A sum of squares for three coupled anharmonic coordinates

(a) A particle in three dimensions has H = −∇² + V with V = 4x⁴ + x²y² + x²z²/4 + z⁴/4 + 2y² (ħ²/2m = 1). E₀ is its lowest energy. Enclose E₀ between a sum of squares and a Gaussian.
(b) As in (a), with V = 4x⁴ + x²y² + 4x²z² + z⁴/4 + 2y².
(c) As in (a), with V = 4x⁴ + x²y² + 9x²z² + z⁴/4 + 2y².

Bounds are rounded outwards (lower ones down, upper ones up). Gaps and percentages come from the rounded numbers as printed.

(a) For any real vector field W, H = ΣAᵢ†Aᵢ + U with Aᵢ = ∂ᵢ + Wᵢ and U = V + div W − |W|². So E₀ ≥ min U.

W = (x, y, z) has div W = 3 and |W|² = x² + y² + z², so
  U = 4x⁴ + x²y² + x²z²/4 + z⁴/4 − x² + y² − z² + 3
    = 4(x² + z²/32 − 1/8)² + (63/256)(z² − 124/63)² + x²y² + y² + 125/63
and E₀ ≥ 125/63 > 1.984.

W = (8x/5, 7y/5, 3z/5) has div W = 18/5 and |W|² = 64x²/25 + 49y²/25 + 9z²/25, so
  U = 4x⁴ + x²y² + x²z²/4 + z⁴/4 − 64x²/25 + y²/25 − 9z²/25 + 18/5
    = 4(x² − 8/25)² + (1/4)(z² − 18/25)² + x²y² + x²z²/4 + y²/25 + 1913/625
and E₀ ≥ 1913/625 > 3.060.

Upper bound. Let ψ² be Gaussian with variances (α, β, δ) and mean 0, so that its kinetic energy is 1/(4α) + 1/(4β) + 1/(4δ). Here ⟨V⟩ = 12α² + αβ + αδ/4 + 3δ²/4 + 2β. With α = 1/5, β = 2/5 and δ = 3/5, E₀ ≤ (5/4 + 5/8 + 5/12) + (12/25 + 2/25 + 3/100 + 27/100 + 4/5) = 2371/600 < 3.952.

So 3.060 ≤ E₀ ≤ 3.952, a gap of 23% of the zero-point energy. Numerically (uncertified) E₀ ≈ 3.8730. On the same scale the lower bounds 1.984 and 3.060 miss it by 49% and 21%, and the upper by 2.0%.

(b) W = (x, y, z) has div W = 3 and |W|² = x² + y² + z², so
  U = 4x⁴ + x²y² + 4x²z² + z⁴/4 − x² + y² − z² + 3
    = 4(x² + z²/8 − 1/4)² + (3/16)(z² − 2)² + x²y² + 3x²z² + x² + y² + 2
and E₀ ≥ 2.

W = (19x/10, 7y/5, 9z/10) has div W = 21/5 and |W|² = 361x²/100 + 49y²/25 + 81z²/100, so
  U = 4x⁴ + x²y² + 4x²z² + z⁴/4 − 361x²/100 + y²/25 − 81z²/100 + 21/5
    = 4(x² + 7z²/32 − 361/800)² + (15/256)(z² − 13/75)² + x²y² + 9x²z²/4 + y²/25 + 12689/3750
and E₀ ≥ 12689/3750 > 3.38.

Upper bound. Here ⟨V⟩ = 12α² + αβ + 4αδ + 3δ²/4 + 2β. With α = 1/5, β = 2/5 and δ = 2/5, E₀ ≤ (5/4 + 5/8 + 5/8) + (12/25 + 2/25 + 8/25 + 3/25 + 4/5) = 43/10 = 4.3.

So 3.38 ≤ E₀ ≤ 4.30, a gap of 22% of the zero-point energy. Numerically (uncertified) E₀ ≈ 4.231. On the same scale the lower bounds 2.00 and 3.38 miss it by 53% and 20%, and the upper by 1.6%.

(c) W = (x, y, z) has div W = 3 and |W|² = x² + y² + z², so
  U = 4x⁴ + x²y² + 9x²z² + z⁴/4 − x² + y² − z² + 3
    = 4(x² + z²/8 − 1/4)² + (3/16)(z² − 2)² + x²y² + 8x²z² + x² + y² + 2
and E₀ ≥ 2.

W = (2x, 7y/5, z) has div W = 22/5 and |W|² = 4x² + 49y²/25 + z², so
  U = 4x⁴ + x²y² + 9x²z² + z⁴/4 − 4x² + y²/25 − z² + 22/5
    = 4(x² + z²/4 − 1/2)² + x²y² + 7x²z² + y²/25 + 17/5
and E₀ ≥ 17/5 = 3.4.

Upper bound. Here ⟨V⟩ = 12α² + αβ + 9αδ + 3δ²/4 + 2β. With α = 1/6, β = 1/3 and δ = 1/3, E₀ ≤ (3/2 + 3/4 + 3/4) + (1/3 + 1/18 + 1/2 + 1/12 + 2/3) = 167/36 < 4.64.

So 3.40 ≤ E₀ ≤ 4.64, a gap of 27% of the zero-point energy. Numerically (uncertified) E₀ ≈ 4.560. On the same scale the lower bounds 2.00 and 3.40 miss it by 56% and 25%, and the upper by 1.8%.